Matching powers in a factorization for a well with exponential walls

(a) A particle on the line has H = −d²/dx² + V with V = e^(−4x) − 4e^(−2x) − e^(−x) + (1/2)e^x + (1/4)e^(2x) (ħ²/2m = 1). E₀ is its lowest energy. Choose the factorization so as to cancel as much of V as possible. Does it give E₀ exactly?
(b) As in (a), with V = e^(−4x) − 4e^(−2x) − 2e^(−x) + e^x + e^(2x).
(c) As in (a), with V = e^(−4x) − 4e^(−2x) − 6e^(−x) + 3e^x + 9e^(2x).

Bounds are rounded outwards (lower ones down, upper ones up). Percentages come from the rounded numbers as printed.

(a) Put y = e^(−x) > 0, so that y′ = −y and V = y⁴ − 4y² − y + 1/(2y) + 1/(4y²).

For real W(x), integrating ‖ψ′ + Wψ‖² by parts gives H = A†A + U, with A = d/dx + W and U = V + W′ − W². As A†A ≥ 0, E₀ ≥ inf U, and a number lies under U if the difference can be written with no negative term. Take W = ay² + by + k + s/y, and cancel the coefficients in U of
  y⁴: 1 − a² = 0, take a = −1
  y³: −2ab = 2b = 0, so b = 0
  y²: −2ak − b² − 2a − 4 = 2k − 2 = 0, so k = 1
  y: −2as − 2bk − b − 1 = 2s − 1 = 0, so s = 1/2

With W = −y² + 1 + 1/(2y),
  W′ = 2y² + 1/(2y) and W² = y⁴ − 2y² − y + 1 + 1/y + 1/(4y²)
  U = −1
is constant. A annihilates χ = exp(−∫W), and W runs from −∞ to ∞, so χ decays at both ends. So E₀ = −1 exactly.

For comparison: take ψ = φ = y^(7/2) e^(−3y), so that ψ′/φ = 3y − 7/2. Averaging over the normalized φ², ⟨yⁿ⁺¹⟩/⟨yⁿ⟩ = (n + 7)/6, so ⟨1/y²⟩ = 6/5, ⟨1/y⟩ = 1, ⟨y⟩ = 7/6, ⟨y²⟩ = 14/9 and ⟨y⁴⟩ = 35/9. Then
  kinetic = ⟨9y² − 21y + 49/4⟩ = 14 − 49/2 + 49/4 = 7/4
  potential = ⟨y⁴ − 4y² − y + 1/(2y) + 1/(4y²)⟩ = 35/9 − 56/9 − 7/6 + 1/2 + 3/10 = −27/10
and E₀ ≤ 7/4 − 27/10 = −19/20 = −0.95. That is too high by 1.3% of the zero-point energy (3.99).

(b) Put y = e^(−x) > 0, so that y′ = −y and V = y⁴ − 4y² − 2y + 1/y + 1/y².

Take W = ay² + by + k + s/y, and cancel the coefficients in U of
  y⁴: 1 − a² = 0, take a = −1
  y³: −2ab = 2b = 0, so b = 0
  y²: −2ak − b² − 2a − 4 = 2k − 2 = 0, so k = 1
  y: −2as − 2bk − b − 2 = 2s − 2 = 0, so s = 1

With W = −y² + 1 + 1/y,
  W′ = 2y² + 1/y and W² = y⁴ − 2y² − 2y + 1 + 2/y + 1/y²
  U = −1
is constant. A annihilates χ = exp(−∫W), and W runs from −∞ to ∞, so χ decays at both ends. So E₀ = −1 exactly.

For comparison: take ψ = φ = y^(9/2) e^(−7y/2), so that ψ′/φ = 7y/2 − 9/2. Averaging over the normalized φ², ⟨yⁿ⁺¹⟩/⟨yⁿ⟩ = (n + 9)/7, so ⟨1/y²⟩ = 7/8, ⟨1/y⟩ = 7/8, ⟨y⟩ = 9/7, ⟨y²⟩ = 90/49 and ⟨y⁴⟩ = 11880/2401. Then
  kinetic = ⟨49y²/4 − 63y/2 + 81/4⟩ = 45/2 − 81/2 + 81/4 = 9/4
  potential = ⟨y⁴ − 4y² − 2y + 1/y + 1/y²⟩ = 11880/2401 − 360/49 − 18/7 + 7/8 + 7/8 = −30929/9604
and E₀ ≤ 9/4 − 30929/9604 = −2330/2401 < −0.970. That is too high by 0.61% of the zero-point energy (4.88).

(c) Put y = e^(−x) > 0, so that y′ = −y and V = y⁴ − 4y² − 6y + 3/y + 9/y².

Take W = ay² + by + k + s/y, and cancel the coefficients in U of
  y⁴: 1 − a² = 0, take a = −1
  y³: −2ab = 2b = 0, so b = 0
  y²: −2ak − b² − 2a − 4 = 2k − 2 = 0, so k = 1
  y: −2as − 2bk − b − 6 = 2s − 6 = 0, so s = 3

With W = −y² + 1 + 3/y,
  W′ = 2y² + 3/y and W² = y⁴ − 2y² − 6y + 1 + 6/y + 9/y²
  U = −1
is constant. A annihilates χ = exp(−∫W), and W runs from −∞ to ∞, so χ decays at both ends. So E₀ = −1 exactly.

For comparison: take ψ = φ = y^(15/2) e^(−9y/2), so that ψ′/φ = 9y/2 − 15/2. Averaging over the normalized φ², ⟨yⁿ⁺¹⟩/⟨yⁿ⟩ = (n + 15)/9, so ⟨1/y²⟩ = 81/182, ⟨1/y⟩ = 9/14, ⟨y⟩ = 5/3, ⟨y²⟩ = 80/27 and ⟨y⁴⟩ = 2720/243. Then
  kinetic = ⟨81y²/4 − 135y/2 + 225/4⟩ = 60 − 225/2 + 225/4 = 15/4
  potential = ⟨y⁴ − 4y² − 6y + 3/y + 9/y²⟩ = 2720/243 − 320/27 − 10 + 27/14 + 729/182 = −104470/22113
and E₀ ≤ 15/4 − 104470/22113 < −0.974. That is too high by 0.33% of the zero-point energy (7.83).